Do 3pσ and 3dσ cross in Li²⁺ beside an antiproton?

An electron in ℝ³ has H = −½Δ − 3/r_A + 1/r_B in atomic units, with A and B fixed R apart. In ξ = (r_A+r_B)/R and η = (r_B−r_A)/R, the level 3pσ has axial angular momentum m = 0, one node in ξ and one node in η, and 3dσ has m = 0, no node in ξ and 2 nodes in η (the names are those of the united atom). Are their energies E(R) ever equal?

Bounds are rounded outwards (lower ones down, upper ones up). The column "apart by at least" and the percentage come from the printed bounds.

3pσ starts from charge 2's 3p as −2/9 + (8/135)R². At large R, 3pσ becomes A's n = 3 parabolic state with n₁ = 1, n₂ = 1, at −1/2. There it is about −1/2 + 1/R.
3dσ starts from charge 2's 3d as −2/9 + 0.008466R². At large R, 3dσ becomes A's n = 3 parabolic state with n₁ = 0, n₂ = 2, at −1/2. There it is about −1/2 + 1/R + 3/R².
These series put 3dσ lower at small R and 3pσ lower at large R.

With E = −2p²/R², 2r_Ar_B(H−E) is the sum of X = −∂(ξ²−1)∂ + p²(ξ²−1) − 2Rξ on ξ > 1 and Y = −∂(1−η²)∂ + p²(1−η²) − 4Rη on |η| < 1. 3dσ pairs X's lowest eigenvalue α with Y's third β, and 3pσ the second with the second. As α + β grows with p and vanishes at the level, a level is above a trial energy exactly when its α + β > 0 there. On Laguerre and Legendre series, X and Y are diagonal plus a sum of squares. Dropping the squares beyond a cut gives exact floors under α and β, and zeroing the coefficients beyond it gives ceilings.
At R = 1 and p = 0.325, 3dσ has α ≤ −6.53 and β ≤ 6.46, so α + β ≤ −0.07; 3pσ has α ≥ −2.57 and β ≥ 2.66, so α + β ≥ 0.09. So 3dσ < −2(0.325/1)² < 3pσ.
At R = 1.5 and p = 0.485, 3dσ has α ≥ −6.8 and β ≥ 7.0, so α + β ≥ 0.2; 3pσ has α ≤ −2.89 and β ≤ 2.76, so α + β ≤ −0.13. So 3pσ < −2(0.485/1.5)² < 3dσ.
Hence they cross between 1 and 1.5. At 1.5, cuts at N Laguerre and L Legendre terms give:
N | L | 3pσ | 3dσ | apart by at least | time
3 | 4 | [−0.227, −0.214] | [−0.223, −0.199] | overlap | 10 ms
3 | 6 | [−0.2157, −0.2156] | [−0.2032, −0.2030] | 0.0124 | 9 ms

Bisecting [1, 1.5], with cuts that enclose each level to 1/30 of their difference before rounding:
R | 3dσ | 3pσ | lower | N, L (each the larger of the two levels')
1.2 | [−0.2094, −0.2093] | [−0.2083, −0.2082] | 3dσ | 4, 6
1.4 | [−0.2053, −0.2051] | [−0.2127, −0.2126] | 3pσ | 3, 6
1.3 | [−0.2074, −0.2072] | [−0.2102, −0.2101] | 3pσ | 4, 6
1.25 | [−0.20836, −0.20833] | [−0.20915, −0.20913] | 3pσ | 4, 6
1.22 | [−0.20896, −0.20895] | [−0.20860, −0.20858] | 3dσ | 4, 7
1.24 | [−0.20855, −0.20854] | [−0.20896, −0.20894] | 3pσ | 4, 7
1.23 | [−0.208752, −0.208751] | [−0.208772, −0.208770] | 3pσ | 6, 7
1.225 | [−0.20886, −0.20885] | [−0.20869, −0.20868] | 3dσ | 5, 7
1.228 | [−0.208794, −0.208791] | [−0.208736, −0.208734] | 3dσ | 5, 7
A crossing lies in [1.228, 1.23], a range of 0.16%. The product RE falls as R grows, by the virial theorem, so the energy there is between 1.23×(−0.20876)/1.228 ≥ −0.20910 and 1.228×(−0.20879)/1.23 ≤ −0.20845, using long cuts for 3dσ's floor at 1.23 and its ceiling at 1.228.

There, uncertified, 3dσ has kinetic energy 0.184, ⟨ξ⟩ = 6.49 and ⟨η⟩ = −0.25 in its eigenfunctions of X and Y, and 3pσ has 0.231, 3.97 and −0.004, so the slopes differ by 0.047/1.23 ≈ 0.038. Both have m = 0, yet the non-crossing rule fails, because α is a further conserved quantity: about −6.69 for 3dσ and −2.74 for 3pσ.

Since RE falls, on a stretch [x, y] the difference 3dσ − 3pσ is at least (y × 3dσ's floor at y − x × 3pσ's ceiling at x)/y:
on [2.43, 3], (2.43×0.253 − 3×0.185)/3 ≥ 0.0199;
on [2.07, 2.43], (2.07×0.238 − 2.43×0.188)/2.43 ≥ 0.0147;
on [1.84, 2.07], (1.84×0.228 − 2.07×0.193)/2.07 ≥ 0.00966;
on [1.69, 1.84], (1.69×0.222 − 1.84×0.197)/1.84 ≥ 0.00690;
on [1.59, 1.69], (1.59×0.218 − 1.69×0.2)/1.69 ≥ 0.00510;
on [1.51, 1.59], (1.51×0.215 − 1.59×0.202)/1.59 ≥ 0.00218;
on [1.5, 1.51], (1.5×0.215 − 1.51×0.203)/1.51 ≥ 0.0105.
That excludes a crossing from 1.5 to 3.